Order of two Bloch levels at k = (0, 0, 1) in a face-centred orthorhombic lattice with space group Fmm2

A particle in the infinite continuum has H = −∇² + V, with

V = −8 C₁ − 4 C₂
C₁ = cos x cos y cos z
C₂ = cos 2x sin 2z

The coordinates are the phases bᵢ·r of the conventional cell's reciprocal basis, so ∇² = ∂x² + 1.5∂y² + 2∂z², with energies in units of ħ²b₁²/2m. Reciprocal vectors G = (h, j, l) have integer entries that are all even or all odd, and |G|² = h² + 1.5j² + 2l².

At Bloch vector k = (0, 0, 1), sector A is even under (x, y, z) → (x, −y, z), and odd under (−x, −y, z). Sector B is odd under (−x, y, z) and (x, −y, z). Bound their lowest levels, E_A and E_B, and Δ = E_B − E_A.

Bounds are rounded outwards (lower ones down, upper ones up). Percentages and bounds on Δ come from the printed numbers.

Term by term V ≥ −(8×1 + 4×1) = −12, and subdividing the cell proves V ≥ v = −10.4.

Sector A has symmetrized waves of kinetic energy 2.5, 6, 6, …, of which ten are needed.

function | kinetic energy t | mean square
f₁ = sin x cos y | 2.5 | 1/4
f₂ = sin 2x cos z | 6 | 1/4
f₃ = sin 3x cos y | 10.5 | 1/4
f₄ = sin x cos y sin 2z | 10.5 | 1/8
f₅ = sin x cos y cos 2z | 10.5 | 1/8
f₆ = sin 2x cos 2y cos z | 12 | 1/8
f₇ = sin 4x sin z | 18 | 1/4
f₈ = sin 3x cos y sin 2z | 18.5 | 1/8
f₉ = sin 3x cos y cos 2z | 18.5 | 1/8
f₁₀ = sin 4x sin 3z | 34 | 1/4

C₁f₁ = (1/4) f₂ + (1/4) f₆
C₂f₁ = −(1/2) f₄ + (1/2) f₈
Vf₁ = −2 f₂ + 2 f₄ − 2 f₆ − 2 f₈
C₁f₂ = (1/4) f₁ + (1/4) f₃ + (1/4) f₅ + (1/4) f₉
C₂f₂ = (1/4) f₇ + (1/4) f₁₀
Vf₂ = −2 f₁ − 2 f₃ − 2 f₅ − f₇ − 2 f₉ − f₁₀

So f₁ has energy θ = 2.5, and squared couplings (after normalization) w₂ = 2² = 4, w₄ = 2²/2 = 2, w₆ = 2²/2 = 2 and w₈ = 2²/2 = 2. Orthogonal to f₁ and f₂, H ≥ t + v ≥ 6 − 10.4 = −4.4. So E = −4.41 is a lower bound if the Schur complement of H − E on f₁ and f₂ is nonnegative. Each other function lowers that by at most the product of its couplings over t + v − E, which leaves 1/4 × [[a, b], [b, c]], with
a = 6.91 − 2/4.51 − 2/6.01 − 2/12.51 ≥ 5.973
c = 10.41 − 6/4.51 − 1/12.01 − 2/12.51 − 1/28.01 ≥ 8.8
b = −2
As a > 0 and ac ≥ b², E_A ≥ −4.41. From above, f₁ + u f₂ has energy (2.5 − 4 u + 6 u²)/(1 + u²), and u = 0.45 gives E_A ≤ 1.60.

Sector B starts at t = 2.5, 10.5, 10.5, …, of which nine are needed.

function | t | mean square
g₁ = sin x sin y | 2.5 | 1/4
g₂ = sin 3x sin y | 10.5 | 1/4
g₃ = sin x sin y sin 2z | 10.5 | 1/8
g₄ = sin 2x sin 2y cos z | 12 | 1/8
g₅ = sin 2x sin 2y sin z | 12 | 1/8
g₆ = sin 3x sin y sin 2z | 18.5 | 1/8
g₇ = sin 2x sin 2y sin 3z | 28 | 1/8
g₈ = sin x sin y cos 4z | 34.5 | 1/8
g₉ = sin 3x sin y cos 4z | 42.5 | 1/8

C₁g₁ = (1/4) g₄
C₂g₁ = −(1/2) g₃ + (1/2) g₆
Vg₁ = 2 g₃ − 2 g₄ − 2 g₆
C₁g₃ = (1/8) g₅ + (1/8) g₇
C₂g₃ = −(1/4) g₁ + (1/4) g₂ + (1/4) g₈ − (1/4) g₉
Vg₃ = g₁ − g₂ − g₅ − g₇ − g₈ + g₉

Here θ = 2.5, and w₃ = 2²/2 = 2, w₄ = 2²/2 = 2 and w₆ = 2²/2 = 2. Keeping g₁ and g₃, with E = −0.15 below 10.5 − 10.4:
a = 2.65 − 2/1.75 − 2/8.25 ≥ 1.264
c = 5.325 − 1/0.25 − 0.5/1.75 − 0.5/17.75 − 0.5/24.25 − 0.5/32.25 ≥ 0.974
b = 1
As a > 0 and ac ≥ b², E_B ≥ −0.15. From above, g₁ + u g₃ has energy (2.5 + 2 u + 5.25 u²)/(1 + 0.5 u²), and u = −0.24 gives E_B ≤ 2.26.

So far −1.75 ≤ Δ ≤ 6.67, which leaves the order open. Now let P project on a sector's n functions of least kinetic energy, listed above or not. Ritz's upper bound ignores the rest. Schur's lower bound keeps the couplings to them, but lowers V to −10.4 among them. Aronszajn's lowers W = V + 10.4 ≥ 0 to WP(PWP)⁻¹PW, and also bounds the second level, which Temple's inequality needs.

sector | n | Ritz (upper) | Schur | Aronszajn | Temple | (upper − best lower)/splitting | time
A | 1 | 2.50 | −5.01 | −4.59 | no bound | 739% | 5 ms
A | 3 | 1.60 | −1.37 | −0.94 | no bound | 265% | 6 ms
A | 8 | 1.13 | 0.77 | 0.80 | 0.24 | 34% | 6 ms
A | 18 | 0.988 | 0.959 | 0.960 | 0.842 | 2.9% | 7 ms
A | 41 | 0.9692 | 0.9678 | 0.9679 | 0.9580 | 0.14% | 12 ms
A | 91 | 0.968187 | 0.968176 | 0.968176 | 0.968001 | 0.0011% | 25 ms
B | 1 | 2.50 | −0.80 | −0.54 | no bound | 317% | 5 ms
B | 4 | 2.26 | 0.23 | 0.54 | no bound | 179% | 5 ms
B | 9 | 1.940 | 1.920 | 1.921 | 1.890 | 2.0% | 7 ms
B | 21 | 1.9323 | 1.9264 | 1.9265 | 1.9086 | 0.60% | 6 ms
B | 49 | 1.92824 | 1.92806 | 1.92806 | 1.92698 | 0.019% | 11 ms
B | 109 | 1.92809901 | 1.92809803 | 1.92809803 | 1.92808640 | 0.00010% | 34 ms

Hence 0.95991103 ≤ Δ ≤ 0.95992301, and A is lower. Among all the levels at this k (uncertified), E_A is band 2 and E_B is band 5.

First-order perturbation theory gives Δ = 0, missing the splitting. Second order gives 2.5 − 4/3.5 − 2/8 − 2/9.5 − 2/16 ≈ 0.7716 for A, which is provably too low, by about 20% of |Δ|. For B it gives 2.5 − 2/8 − 2/9.5 − 2/16 ≈ 1.9145, which is provably too low, by about 1.4% of |Δ|.

Against E_A ≈ 0.968, at n = 8 the Ritz value, 1.127, is 0.159 too high and the Schur bound, 0.774, is 0.194 too low. The omitted part of the state has mean kinetic energy 19 and mean potential −2 (uncertified), where the bound assumes −10.4. Giving every omitted function the least of their kinetic energies, 14.5, makes the Schur bound 0.328, which multiplies its error by 3.3. Using the floor −12 instead makes the Schur bound 0.669, which multiplies its error by 1.5.